The best shape of cluster for the two-orbital Kanamori model on the two-leg ladder at n = 2

Spin-½ electrons move on an infinite one-dimensional lattice with sites A and B in each cell. Each site i also has a second orbital, labelled i′. Each cell's bonds, with the far end's cell offset in brackets, are of two types:
  α (legs): A–A(1), B–B(1), with t = 1, t′ = 0.2
  β (rungs): A–B, with t = 1.5, t′ = 0.3
Each site has three bonds.

  H = Σ_bonds [−t T_ij − t′ T_i′j′] + Σ_sites [(U/2) q_i² + (U₂/2) q_i′² + ε′ q_i′ + U′ q_i q_i′ − J_H(2 S_i·S_i′ + (1/2) q_i q_i′ − P_ii′)],

with T_ij = Σ_σ (c†_iσ c_jσ + h.c.), q_i = n_i − 1, S_i the spin at i and P_ij = c†_i↑ c†_i↓ c_j↓ c_j↑ + h.c. Here U = 8, U₂ = 8, ε′ = 1, U′ = 4 and J_H = 2. There are n = 2 electrons per site, or 4 per cell, and e is the ground-state energy per site.

Which of these clusters of four sites gives the highest lower bound on e? Sites are named by position, so B1 is site B of cell 1.
  (a) A0 B0 A1 A2
  (b) A0 A1 B1 A2
  (c) A0 A1 B1 B2
  (d) A0 B0 A1 B1

Bounds are rounded outwards (lower ones down, upper ones up), and a tiny safety margin can shift even round values. Gaps come from the printed numbers.

Averaging a ground state over the lattice's symmetries keeps its energy and gives equivalent terms equal means. All sites are equivalent. So if a cluster operator h has the same total coefficient, for each type of term, as one cell of H − μ Σ (q_i + q_i′), then 2e = ⟨h⟩, which is at least the lowest level λ of h over all sectors of particle number and Sᶻ. Each bound has its own best μ, and a cluster's means refer to a mixture of the lowest states of h with the right density. A cell has two α bonds and one β bond, so with the sites numbered as listed, equal weights are:
cluster | bonds | shape | weight of a bond (α, β) | of a site
(a) | α 13 34, β 12 | path | 1, 1 | 1/2
(b) | α 12 24, β 23 | star | 1, 1 | 1/2
(c) | α 12 34, β 23 | path | 1, 1 | 1/2
(d) | α 13 24, β 12 34 | 4-ring | 1, 1/2 | 1/2

Upper bounds come from trial states. Uncorrelated sites, filled at random so as to minimize just the on-site terms, have energy −1. A Hartree–Fock state in a doubled cell (local spins up to 0.50 per orbital, hardly any net spin) gives e ≤ −1.4204. Matrix-product states of bond dimension 16, 40 and 100 give e ≤ −1.4493, −1.4658 and −1.4715. A gap is the distance from a lower bound to −1.4715, relative to the energy −1 + 1.4715 = 0.4715 gained over the uncorrelated sites.

Each bound is at its best μ. N lists the particle numbers in one optimal mixture, with uncertified probabilities.
cluster | equal weights | optimized weights | gap | N | seconds
(a) | −2.0427 | −1.8073 | 71% | 7 (0.02), 8 (0.96), 9 (0.02) | 64
(b) | −1.9261 | −1.6065 | 29% | 8 (0.997), others (0.003) | 35
(c) | −1.9736 | −1.8133 | 72% | 8 (0.999), others (0.001) | 9
(d) | −1.7224 | −1.7224 | 53% | 8 | 3

Cluster (b) is best after optimization, while with equal weights (d) is best. More bonds do not settle it: (d) has 4, against 3 in (b). Reweighting helps (b) most, by 0.3196.

The weights of (c), at μ = 0.69, round to
  h = −2(T_12 + T_34)/2 − 0.4(T_1′2′ + T_3′4′)/2 − 1.5 T_23 − 0.3 T_2′3′ + 0.02(P_11′ + P_44′)/2 + 3.98(P_22′ + P_33′)/2 − 1.7(S_1·S_1′ + S_4·S_4′)/2 − 6.3(S_2·S_2′ + S_3·S_3′)/2 − 0.04(q_1² + q_4²)/2 + 8.04(q_2² + q_3²)/2 − 0.2(q_1′² + q_4′²)/2 + 8.2(q_2′² + q_3′²)/2 − 0.11(q_1 q_1′ + q_4 q_4′)/2 + 6.11(q_2 q_2′ + q_3 q_3′)/2 + 0.1(q_1′ + q_4′)/2 + 0.52(q_2′ + q_3′)/2 − 0.68(q_1 + q_4)/2 − 0.7(q_2 + q_3)/2.
With 0, 1, 2, … electrons the lowest levels are about 22.76, 13.72, 6.60, 1.84, −2.47, −3.05, −3.623, −3.625, −3.626, −3.591, −3.624, −3.53, −3.628, 0.29, 5.98, 12.90, 21.24. The proved minimum gives e ≥ −3.6277/2 ≥ −1.8139. A separate certificate, not shown, has less rounded coefficients, and its own minimum over all particle numbers gives −1.8133.

For (b), at μ = 0.2, h is the sum over rows of the coefficient times the average of the operators.
operators | equal share | mean at equal shares (uncertified) | optimized coefficient, rounded
q_i², total 8:
  q_1², q_4² | 1/2 | 0.06 | 0.02
  q_2² | 1/4 | 0.23 | 7.63
  q_3² | 1/4 | 0.15 | 0.35
q_i′², total 8:
  q_1′², q_4′² | 1/2 | 0.004 | 0.05
  q_2′² | 1/4 | 0.02 | 7.59
  q_3′² | 1/4 | 0.01 | 0.36
q_i q_i′, total 6:
  q_1 q_1′, q_4 q_4′ | 1/2 | −0.0002 | −0.19
  q_2 q_2′ | 1/4 | −0.003 | 5.78
  q_3 q_3′ | 1/4 | −0.002 | 0.41
S_i·S_i′, total −8:
  S_1·S_1′, S_4·S_4′ | 1/2 | 0.23 | −0.61
  S_2·S_2′ | 1/4 | 0.17 | −6.59
  S_3·S_3′ | 1/4 | 0.20 | −0.8
P_ii′, total 4:
  P_11′, P_44′ | 1/2 | −0.0002 | 0.21
  P_22′ | 1/4 | −0.002 | 3.43
  P_33′ | 1/4 | −0.001 | 0.36
q_i′, total 1.6:
  q_1′, q_4′ | 1/2 | −0.00001 | 0.17
  q_2′ | 1/4 | −0.00006 | 1.1
  q_3′ | 1/4 | −0.00004 | 0.33
q_i, total −0.4:
  q_1, q_4 | 1/2 | 0.00001 | −0.16
  q_2 | 1/4 | 0.00005 | −0.14
  q_3 | 1/4 | 0.00004 | −0.1
The terms that leave no choice add −2(T_12 + T_24)/2 − 0.4(T_1′2′ + T_2′4′)/2 − 1.5 T_23 − 0.3 T_2′3′.
The levels are about 20.80, 6.93, −1.36, −2.79, −3.06, −3.212, −3.208, −3.213, −3.213, −3.212, −3.16, −3.09, −3.05, −2.11, −0.88, 8.72, 23.20. The proved minimum gives e ≥ −3.2130/2 = −1.6065. Equal weights let ⟨q_2²⟩ exceed ⟨q_1²⟩ by 0.17, and the optimum brings both to about 0.11.

The gap 0.1350 of (b) splits among the terms of H by the difference of their uncertified means:
term | coefficient per site | mean in the bound | in the best trial state | part of the gap
T_ij on α bonds | −1 | 0.5476 | 0.3299 | 0.218
T_i′j′ on α bonds | −0.2 | 0.0971 | 0.0790 | 0.004
T_ij on β bonds | −0.75 | 0.7925 | 0.6711 | 0.091
T_i′j′ on β bonds | −0.15 | 0.1856 | 0.1654 | 0.003
q_i² | 4 | 0.1066 | 0.0749 | −0.127
q_i′² | 4 | 0.0057 | 0.0043 | −0.006
S_i·S_i′ | −4 | 0.2155 | 0.2283 | −0.051
Three smaller terms, not listed, make up 0.003.

Two shapes can share H, each adding its own λ. Pairing (b) with (d) gains nothing at this precision. No other pair was tried.

Result: −1.6065 ≤ e ≤ −1.4715, a gap of 29%. The lower bound comes from cluster (b), as worked above. The best mean-field energy found, −1.4204, is too high by 0.0511 to 0.1861.

With U, U₂, U′ and J_H set to zero, the optimized bounds become (a) −3.0009, (b) −2.6650, (c) −3.0001 and (d) −2.6001, so now (d) is best.